Hydrogen in a hard sphere with an electric field

In atomic units and without spin, H = ½p² − 1/r + 0.03z in the continuum ball r < 6, with ψ = 0 at its wall. Enclose E, the lowest level with L_z = 0. Levels are counted within that sector.

Bounds are rounded outwards (lower ones and floors down, upper ones up). Gaps come from the printed numbers.

Split off U = 0.03z, which is at least −0.18 in the ball. The rest separates, and local energies bound its first levels:
level | orbital | at least | with U = −0.18
1 | 1s | −0.4993 | −0.6793
2 | 2p | −0.0556 | −0.2356
3 | 2s | 0.0127 | −0.1673
4 | 3d | 0.1803 | 0.0003

Try f = (6 − r)Y(0, 0), where Y(ℓ, m) are normalized spherical harmonics with Condon–Shortley signs.
  zY(0, 0) = r[(√3/3)Y(1, 0)], and ⟨r⟩ = 3.
With ⟨½p²⟩ = 5/36 and ⟨1/r⟩ = 5/12, E ≤ 5/36 − 5/12 ≤ −0.2777, and the variance is 0.08796. Temple's bound E ≥ ⟨H⟩ − variance/(ρ − ⟨H⟩) needs a floor ρ under level 2 but above ⟨H⟩, and −0.2356 is one.

To raise it, replace U by sU − 0.18(1 − s), so that every level rises with s. A floor ρ for one level then stays valid at larger s. There, each negative root of (H − ρ)v = μ(H − ρ)²v in a basis gives a floor ρ + 1/μ for one of the levels below (Lehmann). With 105 polynomials, and each s chosen beforehand from their Ritz values:
s | floor used | new floors, from level 1 | seconds, given the matrices
0.8 | 0.0003 for level 4 | −0.5365, −0.1141, −0.0090 | 0.006
1 | −0.0090 for level 3 | −0.5012, −0.0881 | 0.006
With ρ = −0.0881 as the floor for level 2, the single function f gives about −0.27778 − 0.08796/0.1897, so E ≥ −0.75. Three orthogonal functions, each normalized, do better:
function | row of H | row of H² | coefficient
(6 − r)Y(0, 0) | −0.2778, 0.0555, 0 | 0.1651, −0.0081, 0.0170 | 5
r(6 − r)Y(1, 0) | 0.0555, 0, 0.1721 | −0.0081, 0.0513, 0.1711 | −4
r(6 − r)(r − 15/4)Y(1, 0) | 0, 0.1721, 0.5333 | 0.0170, 0.1711, 0.7892 | 1
That mixture has ⟨H⟩ ≈ −10.0085/42 ≈ −0.2383, ⟨H²⟩ ≈ 4.8627/42 ≈ 0.1158 and variance 0.0590, so −0.64 ≤ E ≤ −0.23.

Lehmann's lower bound is Temple's for the best mixture. Here it and Ritz's upper bound use polynomials in r, x, y and z that vanish at the wall, and Δ ≈ 0.413 is the distance to level 2.
degree | functions | Lehmann from −0.2356 | Lehmann from −0.0881 | Ritz | gap/Δ | seconds, given the matrices
1 | 1 | −2.4 | −0.75 | −0.27 | 1.2 | 0.004
2 | 3 | −1.06 | −0.68 | −0.40 | 0.68 | 0.004
3 | 6 | −0.84 | −0.61 | −0.47 | 0.34 | 0.005
4 | 10 | −0.62 | −0.538 | −0.496 | 0.10 | 0.005
5 | 15 | −0.516 | −0.5068 | −0.5007 | 0.015 | 0.004
7 | 28 | −0.501191 | −0.501165 | −0.501120 | 1.1e-4 | 0.005
9 | 45 | −0.50112223 | −0.501122189 | −0.501122118 | 1.7e-7 | 0.004

The best function has ⟨z⟩ ≈ −0.124 (f has 0), and its largest weights are 0.99591 on Y(0, 0), 0.00407 on Y(1, 0) and 1.8e-5 on Y(2, 0) (uncertified).

Scaling the applied field:
factor | steps in s | level 2's floor before | after | lower | upper
0.1 | 0 | −0.0736 | −0.0736 | −0.499296 | −0.499295
0.3 | 1 | −0.1096 | −0.0594 | −0.499442 | −0.499441
0.7 | 1 | −0.1816 | −0.0735 | −0.500177 | −0.500176
1 | 2 | −0.2356 | −0.0881 | −0.501123 | −0.501122
1.3 | 2 | −0.2896 | −0.1048 | −0.502418 | −0.502417